A lower bound worked in full for HBeSH, (4e, 4o)

The model geometry is planar Cs, with these bond lengths in Å: Be–S 1.92; Be–H1 1.33; S–H2 1.35. Angles: S–Be–H1 180°, H2–S–Be 92°. H is the Coulomb Hamiltonian of 4 electrons in the 4 natural orbitals of a ¹A′ CASSCF/def2-SVP solution, with 9 inner orbitals (8 a′, 1 a″) kept full.

Orbitals (Cs labels; main atomic weights; outer means beyond the valence shells):
1 (a″): S 3pπ
2 (a′): on S; S 3p 79%, S 3s 11%
3 (a′): partly outer
4 (a″): partly outer S d

With E_pq = Σ_σ a†_pσ a_qσ, and leaving out the constant energy of the nuclei and inner orbitals, H = Σ h_pq E_pq + ½ Σ (pq|rs)(E_pq E_rs − δ_qr E_ps). The integrals below, rounded to whole millihartrees (mEh), define this finite model, whose lower bounds say nothing about the continuum. Those not related to them by permutation symmetry are zero.
h₁₁ = −1590, h₂₂ = −1696, h₃₃ = −1056, h₄₄ = −962, h₁₄ = −137, h₂₃ = 126
(11|11) = 439, (22|22) = 464, (33|33) = 470, (44|44) = 453, (11|22) = 399, (11|33) = 407, (11|44) = 417, (22|33) = 454, (22|44) = 436, (33|44) = 430
(12|12) = 30, (13|13) = 39, (14|14) = 75, (23|23) = 103, (24|24) = 71, (34|34) = 18
(11|14) = 40, (11|23) = −22, (12|13) = 11, (12|24) = 28, (12|34) = −11, (13|24) = 19, (13|34) = 1, (14|22) = 63, (14|23) = −57, (14|33) = 48, (14|44) = 60, (22|23) = −71, (23|33) = −62, (23|44) = −48, (24|34) = −12

Enclose its lowest singlet energy E by a trial state and a certificate short enough to check.

Energy bounds are rounded outwards (lower ones down, upper ones up), and floors on eigenvalues and the certificate's constant are rounded down. Gaps come from the printed energies.

The determinant Φ with occupations |2200⟩ has E₀ = 2h₁₁ + 2h₂₂ + (11|11) + (22|22) + 4(11|22) − 2(12|12) = −4133. These orthogonal functions have its spin:
E₃₂E₄₁Φ, with squared norm 4 and coupling to Φ −2(13|24) + 4(14|23) = −266
E₃₂²Φ/2, with coupling to Φ (23|23) = 103, lies −2h₂₂ + 2h₃₃ − (22|22) + (33|33) − 4(11|22) + 4(11|33) + 2(12|12) − 2(13|13) = 1300 above it
E₄₂²Φ/2, with coupling to Φ (24|24) = 71
E₄₁²Φ/2, with coupling to Φ (14|14) = 75
E₃₁²Φ/2, with coupling to Φ (13|13) = 39
On Φ and these, H − E₀ has the lower triangle [0; −266, 5884; 103, −206, 1300; 71, −16, 18, 1439; 75, −206, 0, 30, 1336; 39, −16, 30, 0, 18, 1173]. The coefficients 1, 0.04, −0.07, −0.05, −0.05, −0.03 give E ≤ −4133 − 26.3264/1.0172 ≤ −4158.88. Full CI, which is numerically exact, gives E ≤ −4159.527, so the correlation energy E₀ − E is 26.527 mEh.

On 4 electrons, H is a sum over pairs of K = (h + h′)/3 + v, where h and h′ act on the pair's two electrons and v is their repulsion. A singlet has on average 3 singlet and 3 triplet pairs. Each costs at least K's lowest eigenvalue for its spin (the D condition). The normalized pair 11 has 2×(−1590)/3 + 439 = −621.0, and 12 has (−1590 − 1696)/3 + 399 ± 30. Here are K's blocks, as rounded lower triangles, each with a floor on its eigenvalues that was proved by exact elimination.
Singlet 11, 14, 22, 23, 33, 44: [−621.0; −8.0, −358.7; 30.0, 39.6, −666.7; 15.6, 8.0, −41.0, −360.3; 39.0, 1.4, 103.0, −28.3, −234.0; 75.0, 20.3, 71.0, −17.0, 18.0, −188.3] ≥ −708.1
Singlet 12, 13, 24, 34: [−666.3; 31.0, −436.0; 45.3, −68.0, −379.0; −38.0, 3.3, −18.0, −224.7] ≥ −683.1
Triplet 12, 13, 24, 34: [−726.3; 9.0, −514.0; 10.7, 46.0, −521.0; 76.0, −1.3, 6.0, −260.7] ≥ −739.1
Triplet 14, 23: [−508.7; −30.0, −566.3] ≥ −579.2
So E ≥ −3×708.1 − 3×739.1 = −4341.6, a gap of 686% of the correlation energy.

Holes give the Q condition. The full shell has the Fock elements F₁₁ = −1590 + 439 + 2×399 − 30 + 2×407 − 39 + 2×417 − 75 = 1151, F₂₂ = −1696 + 464 + 2×399 − 30 + 2×454 − 103 + 2×436 − 71 = 1142, F₃₃ = −1056 + 470 + 2×407 − 39 + 2×454 − 103 + 2×430 − 18 = 1836, F₄₄ = −962 + 453 + 2×417 − 75 + 2×436 − 71 + 2×430 − 18 = 1893, F₁₄ = 156 and F₂₃ = −146, and the energy tr(h + F) = 718. Its 4 holes have −F for h and the same repulsion, and form 3 singlet and 3 triplet pairs.
Singlet 11, 14, 22, 23, 33, 44: [−328.3; −17.0, −522.7; 30.0, 39.6, −297.3; 15.6, 8.0, −31.6, −435.7; 39.0, 1.4, 103.0, −18.9, −754.0; 75.0, 11.3, 71.0, −17.0, 18.0, −809.0] ≥ −829.5
Singlet 12, 13, 24, 34: [−335.3; 37.7, −549.7; 39.0, −68.0, −504.7; −38.0, −3.0, −11.3, −795.0] ≥ −798.4
Triplet 12, 13, 24, 34: [−395.3; 15.7, −627.7; 17.0, 46.0, −646.7; 76.0, 5.0, 12.7, −831.0] ≥ −844.4
Triplet 14, 23: [−672.7; −30.0, −641.7] ≥ −691.0
So E ≥ 718 − 3×829.5 − 3×844.4 = −4303.7, a gap of 543%.

Subtracting squares first does better. Let γ_pq = ⟨E_pq⟩ and Γ_pq,rs = Σ_στ ⟨a†_pσ a†_qτ a_sτ a_rσ⟩ = Γ_qp,sr = Γ_rs,pq in a real state, so that ⟨H⟩ = Σ h_pq γ_pq + ½ Σ (pr|qs) Γ_pq,rs. ‖B‖² is ⟨B†B⟩ summed over any spin components, P†_pq = a†_p↑a†_q↓ + a†_q↑a†_p↓ (one term if p = q), and σ_pq = a†_p σ a_q with Pauli's matrices.
s₁ = ‖σ₂₂ − 0.52σ₁₄ + 0.38σ₃₃ + 0.03σ₄₁‖² = 0.0027γ₁₁ + 3γ₂₂ + 0.4332γ₃₃ + 0.8112γ₄₄ − 0.5426Γ₁₄,₁₄ − 0.2713Γ₁₄,₄₁ − 3Γ₂₂,₂₂ − 0.76Γ₂₃,₂₃ − 1.52Γ₂₃,₃₂ − 0.4332Γ₃₃,₃₃ + 0.0936Γ₁₁,₄₄ + 1.96Γ₁₂,₂₄ + 0.98Γ₁₂,₄₂ + 0.7448Γ₁₃,₃₄ + 0.3724Γ₁₃,₄₃
s₂ = ‖P†₂₂ + 0.21P†₁₁ + 0.09P†₃₃ + 0.08P†₄₄‖² = 1.0586 − 0.0441γ₁₁ − γ₂₂ − 0.0081γ₃₃ − 0.0064γ₄₄ + 0.02205Γ₁₁,₁₁ + 0.5Γ₂₂,₂₂ + 0.00405Γ₃₃,₃₃ + 0.0032Γ₄₄,₄₄ + 0.21Γ₁₁,₂₂ + 0.0189Γ₁₁,₃₃ + 0.0168Γ₁₁,₄₄ + 0.09Γ₂₂,₃₃ + 0.08Γ₂₂,₄₄ + 0.0072Γ₃₃,₄₄
s₃ = ‖P†₂₃ − 0.9P†₂₂ − 0.78P†₁₄ + 0.32P†₁₁‖² = 4.1292 − 0.7108γ₁₁ − 1.81γ₂₂ − γ₃₃ − 0.6084γ₄₄ + 0.4992γ₁₄ + 1.8γ₂₃ + 0.0512Γ₁₁,₁₁ + 0.6084Γ₁₄,₁₄ + 0.6084Γ₁₄,₄₁ + 0.405Γ₂₂,₂₂ + Γ₂₃,₂₃ + Γ₂₃,₃₂ − 0.4992Γ₁₁,₁₄ − 0.288Γ₁₁,₂₂ + 0.64Γ₁₁,₂₃ + 1.404Γ₁₄,₂₂ − 1.56Γ₁₄,₂₃ − 1.56Γ₁₄,₃₂ − 1.8Γ₂₂,₂₃
s₄ = ‖E₂₃ − 0.89E₁₄ + 0.15E₃₂ − 0.14E₄₁‖² = 0.0196γ₁₁ + 0.0225γ₂₂ + γ₃₃ + 0.7921γ₄₄ + 0.8117Γ₁₄,₄₁ + 1.0225Γ₂₃,₃₂ + 0.2492Γ₁₁,₄₄ − 0.547Γ₁₂,₄₃ − 1.822Γ₁₃,₄₂ + 0.3Γ₂₂,₃₃
s₅ = ‖E₂₄ + 0.82E₁₃ + 0.09E₄₂ + 0.07E₃₁‖² = 0.0049γ₁₁ + 0.0081γ₂₂ + 0.6724γ₃₃ + γ₄₄ + 0.6773Γ₁₃,₃₁ + 1.0081Γ₂₄,₄₂ + 0.1148Γ₁₁,₃₃ + 0.2876Γ₁₂,₃₄ + 1.6526Γ₁₄,₃₂ + 0.18Γ₂₂,₄₄
s₆ = ‖P†₁₂ + 0.11P†₁₃‖² = 2.0242 − 1.0121γ₁₁ − γ₂₂ − 0.0121γ₃₃ − 0.22γ₂₃ + Γ₁₂,₁₂ + Γ₁₂,₂₁ + 0.0121Γ₁₃,₁₃ + 0.0121Γ₁₃,₃₁ + 0.22Γ₁₂,₁₃ + 0.22Γ₁₂,₃₁
s₇ = ‖P†₁₁ − 0.22P†₂₂ + 0.05P†₄₄ + 0.02P†₃₃‖² = 1.0513 − γ₁₁ − 0.0484γ₂₂ − 0.0004γ₃₃ − 0.0025γ₄₄ + 0.5Γ₁₁,₁₁ + 0.0242Γ₂₂,₂₂ + 0.0002Γ₃₃,₃₃ + 0.00125Γ₄₄,₄₄ − 0.22Γ₁₁,₂₂ + 0.02Γ₁₁,₃₃ + 0.05Γ₁₁,₄₄ − 0.0044Γ₂₂,₃₃ − 0.011Γ₂₂,₄₄ + 0.001Γ₃₃,₄₄
s₈ = ‖E₁₄ + 0.89E₂₃ − 0.02E₃₂ − 0.02E₄₁‖² = 0.0004γ₁₁ + 0.0004γ₂₂ + 0.7921γ₃₃ + γ₄₄ + 1.0004Γ₁₄,₄₁ + 0.7925Γ₂₃,₃₂ − 0.04Γ₁₁,₄₄ − 0.0756Γ₁₂,₄₃ + 1.7808Γ₁₃,₄₂ − 0.0356Γ₂₂,₃₃
s₉ = ‖P†₁₁ + 0.48P†₁₄ − 0.45P†₂₂ − 0.35P†₂₃‖² = 1.9083 − 1.2304γ₁₁ − 0.325γ₂₂ − 0.1225γ₃₃ − 0.2304γ₄₄ − 0.96γ₁₄ − 0.315γ₂₃ + 0.5Γ₁₁,₁₁ + 0.2304Γ₁₄,₁₄ + 0.2304Γ₁₄,₄₁ + 0.10125Γ₂₂,₂₂ + 0.1225Γ₂₃,₂₃ + 0.1225Γ₂₃,₃₂ + 0.96Γ₁₁,₁₄ − 0.45Γ₁₁,₂₂ − 0.7Γ₁₁,₂₃ − 0.432Γ₁₄,₂₂ − 0.336Γ₁₄,₂₃ − 0.336Γ₁₄,₃₂ + 0.315Γ₂₂,₂₃

In ⟨H⟩ − 29s₁ − 372.1s₂ − 43s₃ − 185.6s₄ − 158s₅ − 95.7s₆ − 155.8s₇ − 18s₈ − 6s₉, these coefficients change:
constant: −1.0586×372.1 − 4.1292×43 − 2.0242×95.7 − 1.0513×155.8 − 1.9083×6 ≥ −940.42
γ₁₁: −1590 − 0.0027×29 + 0.0441×372.1 + 0.7108×43 − 0.0196×185.6 − 0.0049×158 + 1.0121×95.7 + 155.8 − 0.0004×18 + 1.2304×6 ≈ −1287.48
γ₂₂: −1696 − 3×29 + 372.1 + 1.81×43 − 0.0225×185.6 − 0.0081×158 + 95.7 + 0.0484×155.8 − 0.0004×18 + 0.325×6 ≈ −1233.34
γ₃₃: −1056 − 0.4332×29 + 0.0081×372.1 + 43 − 185.6 − 0.6724×158 + 0.0121×95.7 + 0.0004×155.8 − 0.7921×18 + 0.1225×6 ≈ −1326.69
γ₄₄: −962 − 0.8112×29 + 0.0064×372.1 + 0.6084×43 − 0.7921×185.6 − 158 + 0.0025×155.8 − 18 + 0.2304×6 ≈ −1278.22
γ₁₄: −274 − 0.4992×43 + 0.96×6 ≈ −289.71
γ₂₃: 252 − 1.8×43 + 0.22×95.7 + 0.315×6 ≈ 197.54
Γ₁₁,₁₁: 219.5 − 0.02205×372.1 − 0.0512×43 − 0.5×155.8 − 0.5×6 ≈ 128.19
Γ₁₂,₁₂: 399 − 95.7 = 303.3
Γ₁₂,₂₁: 30 − 95.7 = −65.7
Γ₁₃,₁₃: 407 − 0.0121×95.7 ≈ 405.84
Γ₁₃,₃₁: 39 − 0.6773×158 − 0.0121×95.7 ≈ −69.17
Γ₁₄,₁₄: 417 + 0.5426×29 − 0.6084×43 − 0.2304×6 ≈ 405.19
Γ₁₄,₄₁: 75 + 0.2713×29 − 0.6084×43 − 0.8117×185.6 − 1.0004×18 − 0.2304×6 ≈ −113.33
Γ₂₂,₂₂: 232 + 3×29 − 0.5×372.1 − 0.405×43 − 0.0242×155.8 − 0.10125×6 ≈ 111.16
Γ₂₃,₂₃: 454 + 0.76×29 − 43 − 0.1225×6 ≈ 432.31
Γ₂₃,₃₂: 103 + 1.52×29 − 43 − 1.0225×185.6 − 0.7925×18 − 0.1225×6 ≈ −100.7
Γ₂₄,₄₂: 71 − 1.0081×158 ≈ −88.28
Γ₃₃,₃₃: 235 + 0.4332×29 − 0.00405×372.1 − 0.0002×155.8 ≈ 246.02
Γ₄₄,₄₄: 226.5 − 0.0032×372.1 − 0.00125×155.8 ≈ 225.11
Γ₁₁,₁₄: 80 + 0.4992×43 − 0.96×6 ≈ 95.71
Γ₁₁,₂₂: 30 − 0.21×372.1 + 0.288×43 + 0.22×155.8 + 0.45×6 ≈ 1.22
Γ₁₁,₂₃: 22 − 0.64×43 + 0.7×6 = −1.32
Γ₁₁,₃₃: 39 − 0.0189×372.1 − 0.1148×158 − 0.02×155.8 ≈ 10.71
Γ₁₁,₄₄: 75 − 0.0936×29 − 0.0168×372.1 − 0.2492×185.6 − 0.05×155.8 + 0.04×18 ≈ 12.71
Γ₁₂,₁₃: −44 − 0.22×95.7 ≈ −65.05
Γ₁₂,₂₄: 56 − 1.96×29 = −0.84
Γ₁₂,₃₁: 22 − 0.22×95.7 ≈ 0.95
Γ₁₂,₃₄: 38 − 0.2876×158 ≈ −7.44
Γ₁₂,₄₂: 126 − 0.98×29 = 97.58
Γ₁₂,₄₃: −114 + 0.547×185.6 + 0.0756×18 ≈ −11.12
Γ₁₃,₃₄: 2 − 0.7448×29 ≈ −19.6
Γ₁₃,₄₂: −114 + 1.822×185.6 − 1.7808×18 ≈ 192.11
Γ₁₃,₄₃: 96 − 0.3724×29 ≈ 85.2
Γ₁₄,₂₂: 56 − 1.404×43 + 0.432×6 = −1.78
Γ₁₄,₂₃: −22 + 1.56×43 + 0.336×6 ≈ 47.1
Γ₁₄,₃₂: 38 + 1.56×43 − 1.6526×158 + 0.336×6 ≈ −154.01
Γ₂₂,₂₃: −142 + 1.8×43 − 0.315×6 = −66.49
Γ₂₂,₃₃: 103 − 0.09×372.1 − 0.3×185.6 + 0.0044×155.8 + 0.0356×18 ≈ 15.16
Γ₂₂,₄₄: 71 − 0.08×372.1 − 0.18×158 + 0.011×155.8 ≈ 14.51
Γ₃₃,₄₄: 18 − 0.0072×372.1 − 0.001×155.8 ≈ 15.17
Sharing each, unrounded, among its equal moments gives new integrals, and a new K.
Singlet 11, 14, 22, 23, 33, 44: [−601.93; −0.61, −563.38; 1.22, −1.26, −599.91; −0.93, −53.46, −0.45, −521.74; 10.71, 1.41, 15.16, −41.12, −392.41; 12.71, 16.57, 14.51, −16.97, 15.17, −401.92] ≥ −603.43
Singlet 12, 13, 24, 34: [−602.68; 0.87, −534.72; 0.09, 85.05, −489.47; −9.28, −15.48, −27.08, −420.30] ≥ −603.39
Triplet 12, 13, 24, 34: [−471.28; −0.08, −396.38; −0.93, −107.05, −312.91; 1.84, −4.12, −3.08, −456.30] ≥ −471.51
Triplet 14, 23: [−336.71; 100.56, −320.34] ≥ −429.42
So E ≥ −940.42 − 3×603.43 − 3×471.51 = −4165.24, a gap of 22%, and with the short trial state −4165.24 ≤ E ≤ −4158.88.

What each square buys, with the weights optimized afresh each time:
square | E ≥ with those up to it | E ≥ with all but it
s₁ | −4293.5 | −4269.0
s₂ | −4255.8 | −4245.6
s₃ | −4222.1 | −4187.6
s₄ | −4188.9 | −4218.8
s₅ | −4182.0 | −4180.3
s₆ | −4179.9 | −4182.0
s₇ | −4164.9 | −4179.7
s₈ | −4164.0 | −4164.6
s₉ | −4163.5 | −4164.0

A semidefinite program over all squares of aa, a†a† and a†a (DQG) certifies −4159.977 (a gap of 1.7%, in 0.02 s). Adding T1 and T2′, the sums of two squares of cubic operators whose three-electron terms cancel, gives −4159.528 (exact but for rounding).